Which of P, Q, G, T1 and T2 are needed: 9 electrons in 7 orbitals of the radical OC1[CH]O1

The radical C₂H₃O₂ (SMILES OC1[CH]O1, with its heavy atoms numbered from the left). Bond lengths in Å: C2–O4 1.43; C3–H7 1.07. We keep 9 electrons in 7 localized ROHF/cc-pVDZ orbitals of the doublet, and freeze the other 22. Filled in the mean field: 1 = sp(O4), 2 = σ(C2–O4), 3 = σ(C3–H7), 4 = p(O4). Half filled: 5 = sp(C3). Empty: 6 = σ*(C2–O4), 7 = σ*(C3–H7).

H = Σ h_pq E_pq + ½ Σ (pq|rs)(E_pq E_rs − δ_qr E_ps), where E_pq = a_p†a_q + b_p†b_q, and a and b annihilate up and down electrons. Our bounds are for this finite model, defined by these rounded integrals, with h_pq = h_qp, (pq|rs) = (qp|rs) = (rs|pq) and all others zero. Repulsion integrals under 15 were replaced by their mean field. All energies are in millihartree.
h11 = −5003, h22 = −4755, h33 = −3539, h44 = −4613, h55 = −3305, h66 = −3421, h77 = −2634, h12 = −252, h13 = 3, h15 = 2, h16 = 27, h23 = 55, h24 = 10, h25 = −63, h26 = 683, h27 = −78, h34 = −34, h35 = −16, h37 = −366, h45 = −330, h47 = 154, h56 = 32, h57 = 150, h67 = 131
(11|11) = 883, (11|22) = 601, (11|33) = 252, (11|44) = 677, (11|55) = 329, (11|66) = 499, (11|77) = 262, (22|22) = 749, (22|33) = 273, (22|44) = 603, (22|55) = 346, (22|66) = 639, (22|77) = 283, (33|33) = 708, (33|44) = 295, (33|55) = 460, (33|66) = 262, (33|77) = 644, (44|44) = 691, (44|55) = 374, (44|66) = 509, (44|77) = 304, (55|55) = 556, (55|66) = 328, (55|77) = 450, (66|66) = 640, (66|77) = 272, (77|77) = 643
(12|12) = 55, (14|14) = 96, (15|15) = 16, (16|16) = 41, (24|24) = 39, (26|26) = 163, (35|35) = 47, (37|37) = 145, (45|45) = 56, (46|46) = 20, (57|57) = 33
(11|16) = 35, (11|25) = 32, (11|26) = −178, (11|27) = 24, (11|37) = 34, (11|45) = 126, (11|47) = −48, (11|56) = −18, (11|57) = −33, (11|67) = −20, (22|12) = 53, (22|16) = −49, (22|23) = −18, (22|25) = 30, (22|26) = −85, (22|27) = 25, (22|37) = 43, (22|45) = 82, (22|47) = −29, (22|57) = −35, (22|67) = −16, (33|25) = −22, (33|27) = −17, (33|35) = −28, (33|37) = 27, (33|45) = −51, (33|47) = 19, (33|57) = 33, (44|12) = 21, (44|25) = 19, (44|26) = −141, (44|27) = 19, (44|37) = 47, (44|45) = 104, (44|47) = −37, (44|57) = −39, (44|67) = −15, (55|25) = −25, (55|26) = −19, (55|35) = 44, (55|37) = 91, (55|45) = −54, (66|12) = 22, (66|16) = −45, (66|23) = −15, (66|25) = 22, (66|27) = 19, (66|37) = 42, (66|45) = 55, (66|47) = −19, (66|57) = −32, (77|25) = −21, (77|27) = −17, (77|35) = −32, (77|45) = −46, (77|47) = 21, (77|57) = 24
(12|16) = −40, (12|26) = −22, (14|15) = 35, (14|24) = 26, (14|46) = −15, (24|46) = −20, (25|45) = 16, (26|45) = −47, (26|47) = 19, (35|37) = 28, (37|45) = −18, (37|57) = −32, (45|47) = −19

We want the energy E of the lowest doublet to within 0.4. In which order should the standard conditions be added, and which make others redundant? The variational 2-RDM (two-electron reduced density matrix) lower bound, or bootstrap, is a semidefinite program. Its unknowns are the one- and two-body moments (expectation values), and it minimizes ⟨H⟩ under conditions that the true state meets. The moments that it finds, the minimizer, need not be those of any state. They can be taken real, and averaged over spin rotations. For an open shell, averaging over rotations makes the program smaller but the bound weaker. They obey the sum rules ⟨N⟩ = 9, ⟨E_pq N⟩ = 9⟨E_pq⟩ and ⟨S²⟩ = ¾. The usual conditions are ⟨O†O⟩ ≥ 0 for every O that removes two electrons (the P condition), adds two (Q) or moves one (G), and each splits into a singlet and a triplet block by the spin of O. We start with G alone. We leave aside doublet T2, which is by far the largest block. At each step we try several further conditions, and keep the cheapest that meets the target, or else the cheapest that gains at least half as much as the best.

For orbital 1, say, α1 = a1†a1, β1 = b1†b1, α1′ = 1 − α1, n1 = E11, m1 = 2 − n1, q1 = n1 − 1, S1 is its spin, and z1, s1 and d1 project on zero, single and double occupation. A configuration lists the number of electrons in each orbital. The upper bound comes from a truncated configuration-interaction (CI) trial state, here multireference CISD (up to two electrons moved from 2222100 or 2022120), at −22804.017. Its main configurations, with their weights rounded down, are 2222100 98.0%, 2022120 0.83%, 2202102 0.59%, 2121210 0.20%, 2212002 0.05%, 2202201 0.04%. We build several such states with the help of full CI, which is affordable here, and pick one with a small error. Full CI also guides the search, by showing how much is left to gain. Numbers are computed in floating point unless they are called proved. Proved bounds are rounded outwards. Unproved energies and gains can be off by 1 in their last digit, as we round them so that they add up. Working uses the printed numbers, an expectation value given without working uses the unrounded moments, and a 0 may be a small number rounded.

Step 1. G alone gives −22824.815, which leaves a gap of 20.798. We show a few of the moments, rounded, in units of 10⁻³. We mostly pick ones that differ a lot from the trial state's, or that a test below depends on.
moment | meaning | trial state | minimizer
q5 | excess electrons in sp(C3) | 2 | 60
s5 | sp(C3) singly occupied | 996 | 939
z3 | σ(C3–H7) empty | 6 | 11
S3·S4 | spin correlation of σ(C3–H7) and p(O4) | 0 | 5
E54 | an electron from p(O4) to sp(C3) | −13 | −87
E53² | a pair from σ(C3–H7) to sp(C3) | 0 | −129
E54² | a pair from p(O4) to sp(C3) | 0 | −148
Against the trial state, the minimizer changes the terms of H that move no electrons by +34.72. Among the others, it saves most on moving an electron from p(O4) to sp(C3) (−13.38), then a pair from p(O4) to sp(C3) (−8.28), then a pair from σ(C3–H7) to σ*(C3–H7) (−6.15).

To find the numbered tests, we scan thousands of simple inequalities at the minimizer, and pick a few that it breaks, favouring short ones with a large estimated gain.

(1) The spin of p(O4) can couple to σ(C3–H7) only while that holds one electron, and S3·S4 is −¾ in a singlet and ¼ in a triplet. So S3·S4 ≤ ¼ s3.
⟨¼ s3 − S3·S4⟩ = ¼(2) − 5 = −4.5, which is impossible. The trial state gives 0.2.

(2) This tests the amplitude for moving a pair from p(O4) to sp(C3) with the Q operators u = a3†b3†, v = a4†b4† and w = a5†b5†.
⟨u†u⟩ = ⟨α3′β3′⟩ = ⟨z3⟩ = 11
⟨v†v⟩ = ⟨α4′β4′⟩ = ⟨z4⟩ = −14, which is already impossible
⟨w†w⟩ = ⟨α5′β5′⟩ = ⟨½ − ½ q5 − ½ s5⟩ = 500 − ½(60) − ½(939) = 0.5
⟨u†v⟩ = ⟨a4†b4†b3a3⟩ = ⟨½ E43²⟩ = ½(−6) = −3
⟨u†w⟩ = ⟨a5†b5†b3a3⟩ = ⟨½ E53²⟩ = ½(−129) = −64.5
⟨v†w⟩ = ⟨a5†b5†b4a4⟩ = ⟨½ E54²⟩ = ½(−148) = −74
For O = u + v + w, ⟨O†O⟩ = 11 + (−14) + 0.5 + 2(−3) + 2(−64.5) + 2(−74) = −285.5, which is impossible. The trial state gives 7.3.

Erdahl's T1 condition is ⟨O†O + OO†⟩ ≥ 0 for any sum O of products of three annihilators. The three-body terms cancel. T2 is like T1, but for products of a creator followed by two annihilators. Doublet or quartet limits O to that spin.
A condition's cost is its number of Lagrange multipliers: one for an equation or inequality, and r(r + 1)/2 for each spin block with r rows, which makes 3724 for P, Q and G. Its least eigenvalue is that of its matrix at the current minimizer, in the moments' units, with a row for each distinct product of operators. Its gain is the rise in the bound when we add it and solve again.
condition | cost | least eigenvalue | gain
singlet P | 406 | −33 | 2.414
triplet P | 231 | −0.76 | 0.047
singlet Q | 406 | −126 | 16.991
triplet Q | 231 | −4.6 | 1.280
doublet T1 | 6328 | −121 | 16.819
quartet T1 | 630 | −5.6 | 1.428
quartet T2 | 10878 | −18 | 8.619
We keep singlet Q, and the gap falls to 3.807.

Step 2. The unit is now 10⁻⁴.
moment | meaning | trial state | minimizer
m2n6 | holes in σ(C2–O4) times electrons in σ*(C2–O4) | 368 | 392
n6n7 | electrons in σ*(C2–O4) times electrons in σ*(C3–H7) | 6 | 144
S2·S6 | spin correlation of σ(C2–O4) and σ*(C2–O4) | −18 | −28
S5·S6 | spin correlation of sp(C3) and σ*(C2–O4) | 0 | 33
E75² | a pair from sp(C3) to σ*(C3–H7) | −2 | −833

(3) This tests the spins and occupations of σ(C2–O4) and σ*(C2–O4) with the Q operators u = a2†b6† and v = b2†a6†.
⟨u†u⟩ = ⟨α2′β6′⟩ = ⟨½ m2 − ¼ m2n6 − ⅓ S2·S6⟩ = ½(199) − ¼(392) − ⅓(−28) ≈ 10.8
⟨v†v⟩ = ⟨β2′α6′⟩ = ⟨½ m2 − ¼ m2n6 − ⅓ S2·S6⟩ = ½(199) − ¼(392) − ⅓(−28) ≈ 10.8
⟨u†v⟩ = ⟨−a2†b6†b2a6⟩ = ⟨⅔ S2·S6⟩ = ⅔(−28) ≈ −18.7
For O = u + v, ⟨O†O⟩ = 10.8 + 10.8 + 2(−18.7) = −15.8, which is impossible. The trial state gives 0.3.

(4) This tests the amplitude for moving a pair from sp(C3) to σ*(C3–H7) with the P operators u = a5b5 and v = a7b7.
⟨u†u⟩ = ⟨α5β5⟩ = ⟨½ + ½ q5 − ½ s5⟩ = 5000 + ½(−4) − ½(9933) = 31.5
⟨v†v⟩ = ⟨α7β7⟩ = ⟨d7⟩ = 77
⟨u†v⟩ = ⟨a7†b7†b5a5⟩ = ⟨½ E75²⟩ = ½(−833) = −416.5
For O = u + v, ⟨O†O⟩ = 31.5 + 77 + 2(−416.5) = −724.5, which is impossible. The trial state gives 96.

condition | cost | least eigenvalue | gain
singlet P | 406 | −401 | 1.308
triplet P | 231 | 3.0 | 0.000
triplet Q | 231 | −14 | 0.851
doublet T1 | 6328 | −415 | 2.453
quartet T1 | 630 | −5.8 | 0.044
quartet T2 | 10878 | −32 | 1.654
The last addition has cut the gain of quartet T1 from 1.428 to 0.044. We keep singlet P, and the gap falls to 2.499.

Step 3.
moment | meaning | trial state | minimizer
m3n6 | holes in σ(C3–H7) times electrons in σ*(C2–O4) | 2 | 118
n6n7 | electrons in σ*(C2–O4) times electrons in σ*(C3–H7) | 6 | 131
S3·S5 | spin correlation of σ(C3–H7) and sp(C3) | 0 | 22
S5·S7 | spin correlation of sp(C3) and σ*(C3–H7) | 0 | 18
E62E54 | electrons from σ(C2–O4) to σ*(C2–O4) and from p(O4) to sp(C3) | 628 | 783

(5) This tests the amplitude for moving an electron from sp(C3) to σ*(C3–H7) with the T2 operators u = b7†b5a7, v = b3†a3b5 and w = b7†a5b5, writing (u,v) for ⟨u†v + vu†⟩.
(u,u) = ⟨β5α7β7′ + β5′α7′β7⟩ = ⟨½ n7 − d7 − ⅔ S5·S7⟩ = ½(160) − 73 − ⅔(18) = −5, which is already impossible
(v,v) = ⟨α3β3′β5 + α3′β3β5′⟩ = ⟨½ m3 − z3 − ⅔ S3·S5⟩ = ½(150) − 70 − ⅔(22) ≈ −9.7, which is already impossible
(w,w) = ⟨α5β5β7′ + α5′β5′β7⟩ = ⟨½ + ½ q5 − ½ s5 − ½ q5n7⟩ = 5000 + ½(12) − ½(9956) − ½(14) = 21
(u,v) = ⟨a3†b7†b3a7⟩ = ⟨−⅔ S3·S7⟩ = −⅔(−4) ≈ 2.7
(u,w) = ⟨−a7†a5β5 + a7†a5β7⟩ = ⟨−½ E75 + ½ E75n7 + ½ E75m5⟩ = −½(115) + ½(14) + ½(134) = 16.5
(v,w) = ⟨−a3†b7†b3a5⟩ = ⟨⅙ E75m3 − ⅓ E73E35⟩ = ⅙(19) − ⅓(13) ≈ −1.2
For O = 3u − 2v − w, (O,O) = 9(−5) + 4(−9.7) + 21 − 12(2.7) − 6(16.5) + 4(−1.2) = −199, which is impossible. The trial state gives 75.

(6) An odd number of electrons in sp(C3) leaves a net spin. With Y = q5 and T = 2 S3 − S5 + 2 S7, Y + 2Tz is odd, so its square is at least 1, and averaging over rotations gives 3Y² + 4T² ≥ 3.
⟨Y²⟩ = ⟨1 − s5⟩ = 10000 − 9956 = 44
⟨T²⟩ = ⟨3 s3 + ¾ s5 + 3 s7 − 4 S3·S5 + 8 S3·S7 − 4 S5·S7⟩ = 3(10) + ¾(9956) + 3(13) − 4(22) + 8(−4) − 4(18) = 7344
⟨3Y² + 4T² − 3⟩ = 3(44) + 4(7344) − 30000 = −492, which is impossible. The trial state gives 196.

condition | cost | least eigenvalue | gain
triplet P | 231 | 2.6 | 0.000
triplet Q | 231 | −16 | 0.942
doublet T1 | 6328 | −45 | 1.145
quartet T1 | 630 | −5.4 | 0.072
quartet T2 | 10878 | −23 | 1.530
We keep triplet Q, and the gap falls to 1.557.

Step 4.
moment | meaning | trial state | minimizer
m3n7 | holes in σ(C3–H7) times electrons in σ*(C3–H7) | 265 | 285
S2·S5 | spin correlation of σ(C2–O4) and sp(C3) | 0 | −32
S3·S5 | spin correlation of σ(C3–H7) and sp(C3) | 0 | 22
S5·S7 | spin correlation of sp(C3) and σ*(C3–H7) | 0 | 23
E54E74 | electrons from p(O4) to sp(C3) and from p(O4) to σ*(C3–H7) | 103 | 298
Against the trial state, the minimizer changes the terms of H that move no electrons by +2.31. Among the others, it saves most on moving two electrons from p(O4) to sp(C3) and σ*(C3–H7) (−0.74), then two electrons from σ(C2–O4) and p(O4) to σ*(C2–O4) and σ*(C3–H7) (−0.46), then a pair from σ(C3–H7) to σ*(C3–H7) (−0.45).

(7) This tests the spins and occupations of σ(C3–H7), sp(C3) and σ*(C3–H7) with the T2 operators u = b7†b5a7, v = b3†a3b5 and w = β6a7.
(u,u) = ⟨β5α7β7′ + β5′α7′β7⟩ = ⟨½ n7 − d7 − ⅔ S5·S7⟩ = ½(154) − 72 − ⅔(23) ≈ −10.3, which is already impossible
(v,v) = ⟨α3β3′β5 + α3′β3β5′⟩ = ⟨½ m3 − z3 − ⅔ S3·S5⟩ = ½(147) − 68 − ⅔(22) ≈ −9.2, which is already impossible
(w,w) = ⟨β6α7 + β6α7′⟩ = ⟨½ n6⟩ = ½(223) = 111.5
(u,v) = ⟨a3†b7†b3a7⟩ = ⟨−⅔ S3·S7⟩ = −⅔(−4) ≈ 2.7
(u,w) = ⟨b7†b5β6⟩ = ⟨⅙ E75n6 − ⅙ E65E76⟩ = ⅙(34) − ⅙(−40) ≈ 12.3
(v,w) = 0
For O = 8u − 6v − w, (O,O) = 64(−10.3) + 36(−9.2) + 111.5 − 96(2.7) − 16(12.3) + 12(0) ≈ −1335, which is impossible. The trial state gives 572.

(8) This tests the spins and occupations of σ(C3–H7), sp(C3) and σ*(C3–H7) with the T1 operators u = a3b5a7 and v = a3a5b7.
(u,u) = ⟨α3β5α7 + α3′β5′α7′⟩ = ⟨¼ m3 + ¼ n7 − ¼ m3q5 − ¼ m3n7 + ¼ q5n7 − ⅓ S3·S5 + ⅓ S3·S7 − ⅓ S5·S7⟩ = ¼(147) + ¼(154) − ¼(8) − ¼(285) + ¼(1) − ⅓(22) + ⅓(−4) − ⅓(23) ≈ −14.1, which is already impossible
(v,v) = ⟨α3α5β7 + α3′α5′β7′⟩ = ⟨¼ m3 + ¼ n7 − ¼ m3q5 − ¼ m3n7 + ¼ q5n7 + ⅓ S3·S5 − ⅓ S3·S7 − ⅓ S5·S7⟩ = ¼(147) + ¼(154) − ¼(8) − ¼(285) + ¼(1) + ⅓(22) − ⅓(−4) − ⅓(23) = 3.25
(u,v) = ⟨−a5†b7†b5a7⟩ = ⟨⅔ S5·S7⟩ = ⅔(23) ≈ 15.3
For O = 2u − v, (O,O) = 4(−14.1) + 3.25 − 4(15.3) ≈ −114, which is impossible. The trial state gives 9.9.

condition | cost | least eigenvalue | gain
triplet P | 231 | 2.2 | 0.000
doublet T1 | 6328 | −41 | 0.620
quartet T1 | 630 | −8.3 | 0.069
quartet T2 | 10878 | −19 | 0.637
We keep doublet T1, and the gap falls to 0.937.

Step 5. The unit is now 10⁻⁵.
moment | meaning | trial state | minimizer
m3n6 | holes in σ(C3–H7) times electrons in σ*(C2–O4) | 25 | 667
m3q5 | holes in σ(C3–H7) times excess electrons in sp(C3) | 57 | 225
m4n6 | holes in p(O4) times electrons in σ*(C2–O4) | 291 | 462
n6n7 | electrons in σ*(C2–O4) times electrons in σ*(C3–H7) | 60 | 747
E62E74 | electrons from σ(C2–O4) to σ*(C2–O4) and from p(O4) to σ*(C3–H7) | −3577 | −4676

(9) X = β5 + α6 − α1′ − α2′ − α4′ takes integer values, so X(X − 1) ≥ 0.
⟨½X(X − 1)⟩ = ⟨α1′ + α2′ + α4′ + α1′α2′ + α1′α4′ − α1′β5 − α1′α6 + α2′α4′ − α2′β5 − α2′α6 − α4′β5 − α4′α6 + β5α6⟩ = 48 + 1009 + 221 + 1 + 1 − 31 − 48 + 73 − 565 − 1007 − 205 − 114 + 598 = −19, which is impossible. The trial state gives 9.2.

(10) This tests the amplitude for moving an electron from p(O4) to sp(C3) with the T1 operators u = a3a5a7 and v = a3a4a7.
(u,u) = ⟨α3α5α7 + α3′α5′α7′⟩ = ⟨¼ m3 + ¼ n7 − ¼ m3q5 − ¼ m3n7 + ¼ q5n7 + ⅓ S3·S5 + ⅓ S3·S7 + ⅓ S5·S7⟩ = ¼(1423) + ¼(1480) − ¼(225) − ¼(2721) + ¼(103) + ⅓(−8) + ⅓(−38) + ⅓(−31) ≈ −10.7, which is already impossible
(v,v) = ⟨α3α4α7 + α3′α4′α7′⟩ = ⟨½ n7 + ¼ m3m4 − ¼ m3n7 − ¼ m4n7 + ⅓ S3·S4 + ⅓ S3·S7 + ⅓ S4·S7⟩ = ½(1480) + ¼(340) − ¼(2721) − ¼(376) + ⅓(8) + ⅓(−38) + ⅓(−22) ≈ 33
(u,v) = ⟨−a5†a4α3′ + a5†a4α7⟩ = ⟨−⅙ E54m3 + ⅙ E54n7 − ⅙ E53E34 − ⅙ E74E57⟩ = −⅙(−142) + ⅙(−106) − ⅙(−101) − ⅙(59) = 13
For O = 3u − v, (O,O) = 9(−10.7) + 33 − 6(13) ≈ −141, which is impossible. The trial state gives 184.

condition | cost | least eigenvalue | gain
triplet P | 231 | 16 | 0.000
quartet T1 | 630 | −35 | 0.065
quartet T2 | 10878 | −34 | 0.157
We keep quartet T2, and the gap falls to 0.780.

We stop here, at our limit of five steps.

The bound falls short of the target.

T2′ extends T2 by letting each of its two squares add its own single annihilators, on any of the same orbitals, to O.
We are left with singlet G, triplet G, singlet Q, singlet P, triplet Q, doublet T1 and quartet T2, which cost 20699 and leave 0.780. For comparison, P, Q and G leave 1.557, and all nine blocks leave 0.760. Adding all of T2′ to those, at a cost of 74781, would leave 0.147.

For the member of the multiplet with Sz = S, which S₊ annihilates, instead of the average over rotations, P, Q and G alone would cost 10675 and leave an energy gap of 0.645.

For the conditions that we kept, the Lagrange multipliers write H as a constant plus terms with nonnegative expectation values (a sum-of-squares certificate, too long to print). Rounding them and the trial state, checking in exact arithmetic and rounding the result outwards proves −22804.797 ≤ E ≤ −22804.016.
Evaluating the certificate in the trial state shows where the remaining gap is, rounded so as to add up: 0.285 in singlet G, 0.003 in triplet G, 0.117 in singlet Q, 0.012 in singlet P, 0.022 in triplet Q, 0.107 in doublet T1 and 0.234 in quartet T2. Full CI gives −22804.129, so 0.112 of the gap is the trial state's own error.